A bulk donor with Weyl spin–orbit coupling, in a Zeeman field

In effective atomic units, H = ½p² + 1.5σ·p − σ_z − 1/r, with Pauli matrices σ. Enclose E, the lowest level with J_z = L_z + σ_z/2 = 3/2, in the 3D continuum.

Bounds are rounded outwards (lower ones down, upper ones up). Gaps and percentages come from the printed numbers.

Without the attraction, H₀ has the lowest band ½p² − √((1.5p_x)² + (1.5p_y)² + (1.5p_z − 1)²). At its minimum the spin lies along the field, and the energy is E₀ = −1.5²/2 − 1 = −2.125.

Absorbing the coupling into a matrix gauge field costs at most (2.25 + 2.25 + 2.25)/2, so the diamagnetic inequality gives E ≥ −0.5 − 3.375 − 1 = −4.875. Giving 0.125p² to the attraction puts its lowest level in this sector, n = 2, at −0.125/0.25. Then the band of H₀ − 0.125p² starts at −1.5²/1.5 − 1 = −2.5. Together, E ≥ −3.0000. From above, the trial function r e^(−λr) with nℓ, m, spin = 2p, 1, ↑ has ⟨H⟩ = 0.5λ² − 0.5λ − 1, and λ = 0.5 gives E ≤ −1.125.

To prove E ≥ ε, show that H − ε has no negative eigenvalue. For a share t of the kinetic energy, write H − ε = [t(p² + λ²)/2 − 1/r] + W. The bracket is diagonal in the Sturmians, which are Coulomb functions with the common exponent λ and ⟨1/r⟩ = 1, here times i^ℓ. Its entries are tλn − 1, with n = radial nodes + ℓ + 1, so only the first few are negative. If W ≥ 0, then W ≥ WP(PWP)⁻¹PW for any projector P (Aronszajn), and with P on a few Sturmians that leaves a finite matrix. For one function φ, with w = ⟨s, Wφ⟩ on each Sturmian s, the determinant changes sign, so that one negative eigenvalue is lifted, if ⟨φ, Wφ⟩ + Σw²/(tλn − 1) < 0. Sturmians left out of a table have w = 0.

Take t = 0.21, λ = 2 and ε = −2.85. Then the band of H₀ − 0.105p² starts at −1.5²/1.58 − 1 = −383/158. That is at least ε + tλ²/2 = −2.43, so W ≥ 0. For the single Sturmian φ with nℓ, m, spin = 2p, 1, ↑,
  Wφ = [3.16/r + 0.85 + 1.5σ·p − σ_z]φ.
The table has each operator's element between s and φ at λ = 1. By scaling, w is their sum with the weights 0.85/2 = 0.425, 1.5 and −1/2 = −0.5, plus 3.16 for s = φ.
s (nℓ, m, spin) | overlap | σ·p | σ_z | w | tλn − 1 | w²/(tλn − 1)
2p, 1, ↑ | 2 | 0 | 2 | 3.010 | −0.16 | −56.63
3p, 1, ↑ | −1 | 0 | −1 | 0.07500 | 0.26 | 0.022
3d, 2, ↓ | 0 | −2 | 0 | −3.000 | 0.26 | 34.62
3d, 1, ↑ | 0 | 1 | 0 | 1.500 | 0.26 | 8.654
The last column and ⟨φ, Wφ⟩ = 3.010 add up to −10 < 0. That lifts the bracket's only negative entry, so E ≥ −2.85.

Now P takes all Sturmians with n ≤ N. The upper bound is Rayleigh–Ritz's in the same shells, with its own λ, and both are checked in interval arithmetic.
N | functions | λ | t | lower | upper | gap/binding | seconds, given λ
2 | 1 | 1.9 | 0.22 | −2.84 | −1.1 | 6.2 | 0.01
3 | 4 | 2.1 | 0.15 | −2.66 | −2.07 | 2.1 | 0.01
4 | 9 | 2.1 | 0.124 | −2.57 | −2.26 | 1.1 | 0.01
6 | 25 | 2.1 | 0.096 | −2.461 | −2.381 | 0.28 | 0.01
8 | 49 | 1.5 | 0.12 | −2.420 | −2.4022 | 0.063 | 0.01
11 | 100 | 1.5 | 0.117 | −2.40813 | −2.40692 | 0.0043 | 0.03
15 | 196 | 1.5 | 0.117 | −2.407347 | −2.407315 | 1.1e-4 | 0.08
21 | 400 | 1.5 | 0.117 | −2.40732749 | −2.40732735 | 5.0e-7 | 0.4
The binding energy obeys 0.28232735 ≤ E₀ − E ≤ 0.28232749, and relative gaps use its lower end. The earlier lower bounds fall short of the best upper one by 874% (diamagnetic inequality), 210% (shared kinetic energy) and 157% (one-function projection).

Perturbation theory from −1/8 adds −1 at first order, and −5.625 (ℓ = 2) at second order. Its total, −6.75, is below the best lower bound by 1540% of the binding energy.

Keeping only the lowest angular momenta, at N = 15 and the same λ, with t searched afresh:
max ℓ | its weight in ψ at N = 21 (uncertified) | lower | upper
1 | 0.2144 | −2.89 | −1.1
2 | 0.3530 | −2.67 | −2.15
3 | 0.2469 | −2.55 | −2.328
4 | 0.1183 | −2.478 | −2.380
5 | 0.0457 | −2.433 | −2.3984

The best Ritz function's moments (uncertified), with the first trial's in brackets, are ⟨1/r⟩ ≈ 0.527 (0.250), ⟨r⟩ ≈ 2.32 (5.00), ⟨σ·p⟩ ≈ −1.67 (0) and ⟨σ_z⟩ ≈ 0.893 (1.00).

Varying a factor on the coupling:
factor | E₀ | binding at least | at most
0.3 | −1.10125 | 0.14314 | 0.14315
0.7 | −1.55125 | 0.21170 | 0.21171
1 | −2.125 | 0.28232 | 0.28233
1.4 | −3.205 | 0.38885 | 0.38887

The sector's lowest level of H + gσ_z is concave in g, and its slope is the mean ⟨σ_z⟩. So the chords between lower bounds at ±g and E ≤ −2.40732735 enclose that mean.
g | lower at g | lower at −g | mean ≥ | ≤
0.3 | −2.14757401 | −2.68050606 | 0.865 | 0.911
0.03 | −2.38061512 | −2.43416912 | 0.8904 | 0.8948
0.003 | −2.40465031 | −2.41000598 | 0.89234 | 0.89288